Boundary terms in a cluster bound for the spinless t–V model on a chain with four-rings and five sites per cell at n = 1/2

Spinless fermions move on an infinite one-dimensional lattice with sites A, B, C, D and E in each cell. Each cell's bonds, with the far end's cell offset in brackets, are of three types:
  α: A–C, A–D, B–C, B–D
  β: C–E, D–E
  γ: E–E(1)
Coordination numbers are 2 for A and B, 3 for C and D, and 4 for E.

  H = Σ_bonds [−t T_ij + V q_i q_j],

with T_ij = c†_i c_j + h.c. and q_i = n_i − ½. Here t = 1 and V = 1.5. There are n = 1/2 fermions per site, or 5/2 per cell, and e is the ground-state energy per site.

Take the cluster A0 B0 C0 D0 E0 C1 D1 E1, with sites numbered 1 to 8 in that order. Sites are named by position, so B1 is site B of cell 1. Which equalities between the means of equivalent operators raise its lower bound on e most, starting from equal weights?

Bounds are rounded outwards (lower ones down, upper ones up). Gaps and percentages come from the printed numbers.

Averaging a ground state over the lattice's symmetries keeps its energy and gives equivalent terms equal means. The equivalent sites are A ~ B and C ~ D. So if a cluster operator h has the same total coefficient, for each type of term, as one cell of H, then 5e = ⟨h⟩, which is at least the lowest level λ of h over all sectors of particle number. Particle–hole symmetry makes a chemical potential unnecessary. A cluster's means refer to the lowest state of h, or to a mixture if there are several. The cluster has the bonds α 13 14 23 24, β 35 45 68 78, γ 58. Equal weights give
  h = −(T_13 + T_14 + T_23 + T_24 + T_58) − 0.5(T_35 + T_45 + T_68 + T_78) + 1.5(q_1 q_3 + q_1 q_4 + q_2 q_3 + q_2 q_4 + q_5 q_8) + 0.75(q_3 q_5 + q_4 q_5 + q_6 q_8 + q_7 q_8),
and e ≥ −0.9468. The largest sector has 70 states. Some of the means that should agree are (uncertified)
  T_35 0.155, T_68 0.397;
  q_3 q_5 −0.119, q_6 q_8 −0.139.

Upper bounds come from trial states. Uncorrelated sites, filled at random, have energy 0. A Hartree–Fock state in a doubled cell (densities that differ by up to 0.77 on equivalent sites) gives e ≤ −0.8581. A matrix-product state of bond dimension 16 gives e ≤ −0.8593. A gap is the distance from a lower bound to −0.8593, relative to the energy 0.8593 gained over the uncorrelated sites.

If operators F and G are equivalent in the lattice, a multiple of F − G may be added to h, and the best one forces ⟨F⟩ = ⟨G⟩. Below, operators are averaged over the permutations generated by (6 7), (3 4) and (1 2). For the five types of operator whose means disagree most, among simple ones on up to three orbitals, imposing just the most violated relation gives
  T_68 − T_35, with mean 0.242: e ≥ −0.9324;
  q_5 T_34 − q_8 T_67, with mean 0.132: e ≥ −0.9251;
  q_6 T_34 − q_3 T_67, with mean 0.098: e ≥ −0.9362;
  q_6 q_7 − q_3 q_4, with mean 0.098: e ≥ −0.9408;
  q_3 T_48 − q_6 T_57, with mean 0.078: e ≥ −0.9397.
Each step below makes such trials and keeps the best, reoptimizing all coefficients. An arrow is a translation, and ~ another symmetry.
step | F | G | their sites | ⟨F⟩, ⟨G⟩ before | both after | lower bound | its rise as a share of the starting gap
1 | q_5 T_34 | q_8 T_67 | E0 C0 D0 → E1 C1 D1 | 0.077, −0.055 | 0.033 | −0.9251 | 25%
2 | q_5 T_38 | q_8 T_56 | E0 C0 E1 ~ E1 E0 C1 | −0.050, −0.093 | −0.064 | −0.9219 | 3.7%
3 | q_3 T_48 | q_6 T_57 | C0 D0 E1 ~ C1 E0 D1 | −0.023, −0.043 | −0.029 | −0.9212 | 0.8%
4 | q_6 T_34 | q_3 T_67 | C1 C0 D0 ~ C0 C1 D1 | 0.113, 0.083 | 0.103 | −0.9208 | 0.5%

Steps 1, 2, 3 and 4 bring in operators that h did not contain. Rounded to three decimals, the final certificate adds to h
  0.709(q_5 T_34 − q_8 T_67) + 0.964(q_5 T_38 − q_8 T_56) + 0.316(q_3 T_48 − q_6 T_57) + 0.13(q_6 T_34 − q_3 T_67).
With 0, 1, 2, … fermions the lowest levels are about 2.62, −1.56, −3.68, −4.604, −4.604, −4.604, −3.68, −1.56, 2.62. The proved minimum gives e ≥ −4.6039/5 ≥ −0.9208.

Optimizing the weights of H's terms imposes 2 relations and gives −0.9243. Whole families add to that:
family | more relations | lower bound | share of that gap closed
+ q_k T_ij | 7 | −0.9208 | 5.4%
+ q_i q_j | 2 | −0.9229 | 2.2%
+ the families on up to two orbitals together | 2 | −0.9229 | 2.2%
+ the families on up to three orbitals together | 9 | −0.9208 | 5.4%
The single families' largest mismatches at the optimized weights are q_6 T_34 0.120 against q_3 T_67 −0.047; q_6 q_7 0.154 against q_3 q_4 0.099.
The last row took 0.1 s from a warm start, and the four chosen relations reach 100% of its gain over their starting point.

The gap 0.0615 of the best bound splits among the terms of H by the difference of their uncertified means:
term | coefficient per site | mean in the bound | in the best trial state | part of the gap
T_ij on α bonds | −0.8 | 0.4287 | 0.4065 | 0.018
q_i q_j on α bonds | 1.2 | −0.1748 | −0.1797 | −0.006
T_ij on β bonds | −0.4 | 0.2074 | 0.2607 | −0.021
q_i q_j on β bonds | 0.6 | −0.1001 | −0.1504 | −0.030
T_ij on γ bonds | −0.2 | 0.7970 | 0.3672 | 0.086
q_i q_j on γ bonds | 0.3 | −0.2184 | −0.1686 | 0.015

Result: −0.9208 ≤ e ≤ −0.8593, a gap of 7.2%. The lower bound comes from step 4, as worked above.